Casimir bounds for a Heisenberg magnet on a graph of nine sites and 13 bonds

Site i has spin sᵢ and spin vector Sᵢ (ħ = 1). Enclose the lowest eigenvalue E₀ of
  (a) H = S₁·S₂ + S₂·S₃ + S₂·S₄ + 2S₃·S₅ + S₃·S₆ + 2S₃·S₇ + S₃·S₈ + S₄·S₆ + S₄·S₇ + 2S₄·S₈ + 2S₄·S₉ + S₅·S₇ + S₈·S₉, with all spins 3/2
  (b) H = 2S₁·S₂ + S₂·S₃ + S₂·S₄ + 2S₃·S₅ + S₃·S₆ + 2S₃·S₇ + 2S₃·S₈ + S₄·S₆ + 2S₄·S₇ + 2S₄·S₈ + 2S₄·S₉ + S₅·S₇ + S₈·S₉, with spin 1/2 on sites 1 and 2; 3/2 on sites 3, 4, 5, 6, 7, 8 and 9

Bounds are rounded outwards (lower ones down, upper ones up). Percentages come from the rounded numbers as printed.

(a) Giving each term its own lowest eigenvalue, E₀ ≥ −255/4. Larger blocks can do better, and the addition of angular momenta solves some of them.

If the spins of two groups of sites add up to p ≥ q, the scalar product of their spin vectors is at least −q(p + 1). Allowing stars (a site with some of its neighbours), write H as the sum of the left sides in
  S₁·S₂ ≥ −(3/2)·(5/2) = −15/4
  (1/2)S₃·(S₅ + S₇) ≥ −(1/2)·(3/2)·4 = −3
  S₃·(S₂ + S₅ + S₆ + S₇ + S₈) ≥ −(3/2)·(17/2) = −51/4
  (1/2)S₄·(S₈ + S₉) ≥ −3
  S₄·(S₂ + S₆ + S₇ + S₈ + S₉) ≥ −51/4
  (1/2)S₅·(S₃ + S₇) ≥ −3
  (1/2)S₇·(S₃ + S₅) ≥ −3
  (1/2)S₈·(S₄ + S₉) ≥ −3
  (1/2)S₉·(S₄ + S₈) ≥ −3
The shared terms add up: 1/2 + 1 + 1/2 = 2 for S₃·S₅, S₃·S₇, S₄·S₈, S₄·S₉; 1/2 + 1/2 = 1 for S₅·S₇, S₈·S₉. So E₀ ≥ −189/4 = −47.25.

Over all pairs of a group with total spin S, Σ Sᵢ·Sⱼ = [S(S+1) − Σ sᵢ(sᵢ+1)]/2. Allowing fully connected groups, write H as the sum of the left sides in
  S₁·S₂ ≥ −15/4
  S₃·(S₂ + S₅ + S₆ + S₇ + S₈) ≥ −51/4
  S₄·(S₂ + S₆ + S₇ + S₈ + S₉) ≥ −51/4
  S₃·S₅ + S₃·S₇ + S₅·S₇ ≥ (3/4 − 3·(15/4))/2 = −21/4
  S₄·S₈ + S₄·S₉ + S₈·S₉ ≥ −21/4
Here 1 + 1 = 2 for S₃·S₅, S₃·S₇, S₄·S₈, S₄·S₉. So E₀ ≥ −159/4 = −39.75. Allowing bipartite blocks (two groups with every bond between them) gains nothing.

For an upper bound, take the state with
  S₂ + S₅ + S₆ + S₇ + S₈ + S₉ (spin 9) and S₃ + S₄ (spin 3) coupled to spin 6 down, with scalar product −30 and ⟨S₂ᶻ⟩ = ⟨S₅ᶻ⟩ = ⟨S₆ᶻ⟩ = ⟨S₇ᶻ⟩ = ⟨S₈ᶻ⟩ = ⟨S₉ᶻ⟩ = −10/7, ⟨S₃ᶻ⟩ = ⟨S₄ᶻ⟩ = 9/7
  S₁ᶻ = 3/2
In a group of sites at its largest spin p, Sᵢ acts as sᵢ/p times the group's spin, and an inner bond gives sᵢsⱼ. The moments follow from a rule: if spins p and q are coupled to total spin S with Sᶻ = S, the first has the mean z component [S(S+1) + p(p+1) − q(q+1)]/(2S + 2). A bond between separate factors of the state gives ⟨Sᵢᶻ⟩⟨Sⱼᶻ⟩. This gives ⟨H⟩ = (3/2)·(−10/7) − 5/2 − 5/2 + 2·(−5/2) − 5/2 + 2·(−5/2) − 5/2 − 5/2 − 5/2 + 2·(−5/2) + 2·(−5/2) + 9/4 + 9/4 = −457/14 ≤ −32.6428.

Hence −39.75 ≤ E₀ ≤ −32.6428, a gap of 22% of the trial energy's depth below the spectrum's mean (at 0).

(b) Term by term, E₀ ≥ −64.

Allowing stars, write H as the sum of the left sides in
  2S₁·S₂ ≥ −2·(1/2)·(3/2) = −3/2
  (1/2)S₃·(S₅ + S₇ + S₈) ≥ −(1/2)·(3/2)·(11/2) = −33/8
  S₃·(S₂ + S₅ + S₆ + S₇ + S₈) ≥ −(3/2)·(15/2) = −45/4
  (1/2)S₄·(S₇ + S₈ + S₉) ≥ −33/8
  S₄·(S₂ + S₆ + S₇ + S₈ + S₉) ≥ −45/4
  (1/2)S₅·(S₃ + S₇) ≥ −3
  (1/2)S₇·(S₃ + S₄ + S₅) ≥ −33/8
  (1/2)S₈·(S₃ + S₄ + S₉) ≥ −33/8
  (1/2)S₉·(S₄ + S₈) ≥ −3
Here 1/2 + 1 + 1/2 = 2 for S₃·S₅, S₃·S₇, S₃·S₈, S₄·S₇, S₄·S₈, S₄·S₉; 1/2 + 1/2 = 1 for S₅·S₇, S₈·S₉. So E₀ ≥ −93/2 = −46.5.

Allowing fully connected groups, write H as the sum of the left sides in
  2S₁·S₂ ≥ −3/2
  S₃·S₈ ≥ −15/4
  S₄·S₇ ≥ −15/4
  S₃·(S₂ + S₅ + S₆ + S₇ + S₈) ≥ −45/4
  S₄·(S₂ + S₆ + S₇ + S₈ + S₉) ≥ −45/4
  S₃·S₅ + S₃·S₇ + S₅·S₇ ≥ −21/4
  S₄·S₈ + S₄·S₉ + S₈·S₉ ≥ −21/4
Here 1 + 1 = 2 for S₃·S₈, S₄·S₇, S₃·S₅, S₃·S₇, S₄·S₈, S₄·S₉. So E₀ ≥ −42. Allowing bipartite blocks gains nothing.

For an upper bound, take the state with
  S₅ + S₆ + S₇ + S₈ + S₉ (spin 15/2) and S₃ + S₄ (spin 3) coupled to spin 9/2 up, with scalar product −51/2 and ⟨S₃ᶻ⟩ = ⟨S₄ᶻ⟩ = −27/22, ⟨S₅ᶻ⟩ = ⟨S₆ᶻ⟩ = ⟨S₇ᶻ⟩ = ⟨S₈ᶻ⟩ = ⟨S₉ᶻ⟩ = 153/110
  S₁ᶻ = −1/2, S₂ᶻ = 1/2
This gives ⟨H⟩ = 2·(−1/2)·(1/2) + (1/2)·(−27/22) + (1/2)·(−27/22) + 2·(−51/20) − 51/20 + 2·(−51/20) + 2·(−51/20) − 51/20 + 2·(−51/20) + 2·(−51/20) + 2·(−51/20) + 9/4 + 9/4 = −1811/55 ≤ −32.9272.

Hence −42 ≤ E₀ ≤ −32.9272, a gap of 28% of the trial energy's depth below the spectrum's mean (at 0).